Ground state of 26 particles with the Coulomb repulsion 1/r on a ring torus

26 identical classical particles lie on the torus (ρ − 1.5)² + z² = 1 (ρ is the distance from the z axis). Each of the 325 pairs adds v = 1/r, with r the straight-line distance. Enclose the lowest energy E₀ over all configurations.

Bounds are rounded outwards (lower ones down, upper ones up). Gaps come from the printed bounds.

The tangent in r² at r = 3.61 gives v ≥ 0.41551 − 0.010628r² (rounded outwards). All points lie in a ball of squared radius 6.25, so Σ_pairs r² ≤ 4225, and E₀ ≥ 90.1. A regular 26-gon at ρ = 2.5 has the distances 0.603, 1.197, 1.773, 2.324, 2.84, 3.316, 3.743, 4.115, 4.427, 4.675, 4.855, 4.964, 5. Unrounded, they give v = 1.66, 0.836, 0.564, 0.430, 0.352, 0.302, 0.267, 0.243, 0.226, 0.214, 0.206, 0.201, 0.200, so E₀ ≤ 145.7.

The best of 600 numerical descents (point group C2), with its particles grouped by place on the meridian, and with distances and energies from the unrounded positions:
particles | ρ | z | azimuths φ (°) | nearest r | Σv within
26 | 1.85 to 2.5 | −0.94 to 0.94 | 0 11 37 38 64 69 90 93 120 121 148 148 175 178 199 205 230 231 257 268 276 289 314 315 340 352 | 1.23 to 1.3 | 124.7102
The total, verified and rounded up, gives E₀ ≤ 124.711.

Let K(x, x′) = Σ_m K_m(s, s′) cos m(φ − φ′), s being the place on the meridian. If each K_m is a positive semidefinite form in a few functions of s, then Σ_ij K, with i = j included, is a sum of squares. Subtracting it and sharing the one-body terms among the pairs gives E₀ ≥ 325 min [v − 2K(x, x′) + W(x) + W(x′)] with W = −K(x, x)/25. With functions adapted to the trial configuration above, a semidefinite program picks K at sampled positions, and the minimum is then bounded rigorously on small cells that cover all positions. Its dual, the relaxed optimum, is a pair distribution that no configuration need have. The table gives its (uncertified) particle count and mean z. Gaps are relative to 26a|v′(a)| = 20.3, with a = 1.28 the median nearest distance.
functions for m = 0, 1, … | relaxed optimum | lower bound | gap | seconds
4 3 2 1 | 26 at ≈0 | 113.9 | 53% | 6.5
6 4 3 2 2 1 | 26 at ≈0 | 121.64 | 15% | 6.0
8 7 5 4 3 3 2 1 1 | 26 at ≈0 | 124.213 | 2.5% | 6.6
12 9 9 7 6 5 5 4 3 2 2 1 | 26 at ≈0 | 124.602 | 0.54% | 15
13 12 11 10 9 7 6 6 5 4 4 3 2 1 1 | 26 at ≈0 | 124.628 | 0.41% | 28

Of the best kernel's gap of 0.083 (with shares from unrounded values), 16% is the trial's Σ_ij K, led by m = 2 (7%). Passing from sampled positions to whole cells loses 42%, and the rest is pairs above the minimum.

In all, 124.628 ≤ E₀ ≤ 124.711, a gap of 0.41% against the tangent's 170%.